An infinite checkered ladder of MgSe, with a cell of 9.6 bohr and model ions

The chain runs along x with period a = 9.6 bohr, and each cell holds Mg at (0, 2.4, 0), (1/2, −2.4, 0) and Se at (0, −2.4, 0), (1/2, 2.4, 0), given as (x/a, y, z) with y and z in bohr. The atoms are clamped model ions, with Z = 2, r_c = 1.3 for Mg, and Z = 6, r_c = 0.85 for Se. They repel as point charges, and attract an electron by −Z[erf(2r/r_c + 2) + erf(2r/r_c − 2)]/2r. Electrons, N = 16 per cell, move in all of three-dimensional space with kinetic energy p²/2 and repulsion 1/r (atomic units). Bound the ground-state energy per cell, e, in the limit of long periodic supercells. Then do the same for a second geometry (alternating linear chain), with N = 8. That chain runs along x with period a = 9.1 bohr, and each cell holds Mg at (0, 0, 0) and Se at (1/2, 0, 0), given as (x/a, y, z) with y and z in bohr.

Bounds are rounded outwards (lower ones down, upper ones up). Gaps, percentages and bounds on energy differences come from the printed numbers.

From below. Replace the repulsion by erf(r/s)/r with s = 1.6, which is smaller and has a positive Fourier transform. Its energy then lies above its tangent at any reference charge (Onsager). Neutralize each ion by Gaussian clouds ∝ exp(−r²/w²), with the charges Mg 2 (w = 3); Se 6 (w = 1.6). The electrons become independent, and a cloud of charge q adds q erf(r/√(w² + s²))/r to its ion's potential, which makes it short-ranged:

r | 0.5 | 1 | 2 | 3 | 4
Mg | 0.50 | 0.13 | −0.34 | −0.14 | −0.048
Se | 1.5 | −1.3 | −0.63 | −0.12 | −0.019

The constants per cell are −N/(s√π) = −5.642 for the electrons' self-energy, −15.653 for the clouds', and 1.111 from the leftover repulsions Σqq′ erfc(d/√(w² + w′² + s²))/d between sites at distance d. They come from these pairs, at unrounded d:

pair | d | number per cell | energy
Mg–Se | 4.800 | 6 | 1.063
Mg–Mg | 6.788 | 2 | 0.040
Se–Se | 6.788 | 2 | 0.006
Mg–Mg | 9.600 | 2 | 0.002
others | – | – | 0.0002

Neumann walls can only lower the levels, so cut space at a centred tube of cross-section 15 × 10. Outside it the potential exceeds −0.035, so nothing there lies below the Fermi level, −0.125. Each screened ion's potential is negative from the walls on, so adding its mirror images lowers the potential inside and makes it periodic. Those bands are certified with 4583 cosine and plane waves, where a Schur complement for the others costs 0.0067, and on 14 k-points, where concavity in k costs 0.0044. With both allowances they sum to at least −4.366, and the occupied ones, with all but the farthest waves' part of that complement, are:

band | parity | near k = 0 | sampled range | electrons | energy
1 | even in z | −0.587 | −0.587 to −0.577 | 2 | −1.166
2 | even in z | −0.565 | −0.575 to −0.565 | 2 | −1.138
3 | even in z | −0.219 | −0.238 to −0.219 | 2 | −0.461
4 | even in z | −0.194 | −0.233 to −0.194 | 2 | −0.426
5 | even in z | −0.165 | −0.165 to −0.144 | 2 | −0.313
6 | odd in z | −0.161 | −0.161 to −0.141 | 2 | −0.307
7 | even in z | −0.159 | −0.159 to −0.138 | 2 | −0.291
8 | odd in z | −0.125 | −0.137 to −0.125 | 2 | −0.259
The energies total −4.361. Concavity, the farthest waves and rounding take off another 0.005.

From above. Take Bloch orbitals that vanish on the walls (3983 waves, periodic parts frozen around each of 5 k-points). Confining the electric field to the tube can only raise its energy (Thomson), which bounds the electrostatics by an Ewald sum over mirror images, whose cores only repel. The freezing damps exchange at separation r by no more than a factor 1 − (r/26)², and what lies beyond is negative and dropped.

trial state | kinetic | ions and Hartree ≤ | exchange ≤ | e ≤ | time
unpolarized | 7.014 | −22.600 | −4.501 | −20.08 | 9 s

The lower bound depends on the clouds as follows, each with its own s. The sums list the three constants in the order above, and gaps are relative to the trial state's exchange energy.

clouds | s | constants + bands | e ≥ | gap to −20.08, over 4.501 | time
points (w = 0) | 2.4 | −3.761 − 18.806 + 0.071 − 4.498 | −27.00 | 154% | 19 s
Mg 2 (w = 3); Se 6 (w = 1.6) | 1.6 | −5.642 − 15.653 + 1.111 − 4.366 | −24.55 | 99% | 19 s

At fixed clouds, s trades two losses, measured here in the best trial state: the dropped repulsion erfc(r/s)/r, mirror images included, and the energy of the density's fluctuations about its mean.

s | dropped repulsion | fluctuations | constants + bands | e ≥
0.72 | 0.389 | 8.37 | −12.538 − 18.156 + 0.794 − 0.987 | −30.89
1.1 | 0.911 | 4.38 | −8.206 − 17.175 + 0.899 − 1.756 | −26.24
1.6 | 1.90 | 2.29 | −5.642 − 15.653 + 1.111 − 4.366 | −24.55
2 | 2.87 | 1.50 | −4.514 − 14.413 + 1.346 − 7.432 | −25.02
2.4 | 3.94 | 1.04 | −3.761 − 13.241 + 1.645 − 10.712 | −26.07

The walls can also be moved in. The spreads are the electrons' uncertified rms y and z.

tube | potential outside ≥ | e ≥ (Neumann) | spread | e ≤ (Dirichlet) | spread
11 × 6 | −0.53 | −28.94 | some at the floor | −18.88 | 2.59, 1.13
13 × 8 | −0.14 | −24.70 | 2.76, 1.44 | −19.88 | 2.70, 1.30
15 × 10 | −0.035 | −24.55 | 2.71, 1.42 | −20.08 | 2.74, 1.38

So −24.55 ≤ e ≤ −20.08, a gap of 0.279 per electron. Per cell it is 99% of the trial exchange energy and 22% of the upper bound's size. Narrowing the tube to 11 × 6 costs 4.39 below and 1.20 above, and there the proved floor outside, which is not sharp, limits the Fermi level. At s = 1.6 the two losses make up 42.5% and 51.2% of the gap, and the band sum's allowances 0.2%, which leaves 6.1% for the rest.

The second chain. With s = 1.6 and the clouds Mg 2 (w = 3.2); Se 6 (w = 1.6), the pair terms include 0.531 from 2 Mg–Se at 4.550 and 0.003 from 1 Mg–Mg at 9.100. In a tube of 10 × 10, the floor outside is −0.022 and the bands fill to −0.137:

band | parity | near k = 0 | sampled range | electrons | energy
1 | even in y, even in z | −0.575 | −0.575 to −0.573 | 2 | −1.148
2 | even in y, even in z | −0.203 | −0.238 to −0.203 | 2 | −0.443
3 | odd in y, even in z | −0.147 | −0.147 to −0.137 | 2 | −0.284
4 | even in y, odd in z | −0.147 | −0.147 to −0.137 | 2 | −0.284
The energies total −2.159. Concavity, the farthest waves and rounding take off another 0.004.

trial state | kinetic | ions and Hartree ≤ | exchange ≤ | e ≤ | time
unpolarized | 3.516 | −11.278 | −2.248 | −10.01 | 2 s

clouds | s | constants + bands | e ≥ | gap to −10.01, over 2.248 | time
points (w = 0) | 2.4 | −1.881 − 9.403 + 0.039 − 2.228 | −13.48 | 154% | 4 s
Mg 2 (w = 3.2); Se 6 (w = 1.6) | 1.6 | −2.821 − 7.799 + 0.534 − 2.163 | −12.25 | 100% | 4 s

s | dropped repulsion | fluctuations | constants + bands | e ≥
0.72 | 0.194 | 4.19 | −6.269 − 9.046 + 0.413 − 0.497 | −15.40
1.1 | 0.451 | 2.19 | −4.103 − 8.557 + 0.454 − 0.879 | −13.09
1.6 | 0.930 | 1.14 | −2.821 − 7.799 + 0.534 − 2.163 | −12.25
2 | 1.39 | 0.747 | −2.257 − 7.182 + 0.618 − 3.637 | −12.46
2.4 | 1.89 | 0.518 | −1.881 − 6.598 + 0.719 − 5.203 | −12.97

tube | potential outside ≥ | e ≥ (Neumann) | spread | e ≤ (Dirichlet) | spread
6 × 6 | −0.28 | −13.06 | some at the floor | −9.11 | 1.12, 1.12
8 × 8 | −0.076 | −12.37 | 1.47, 1.47 | −9.85 | 1.30, 1.30
10 × 10 | −0.022 | −12.25 | 1.45, 1.45 | −10.01 | 1.39, 1.39

So −12.25 ≤ e ≤ −10.01, a gap of 0.280 per electron. Per formula unit (2 in the first cell and 1 in the second), the second energy minus the first lies between −2.21 and 2.27, though the upper bounds alone differ by 0.03.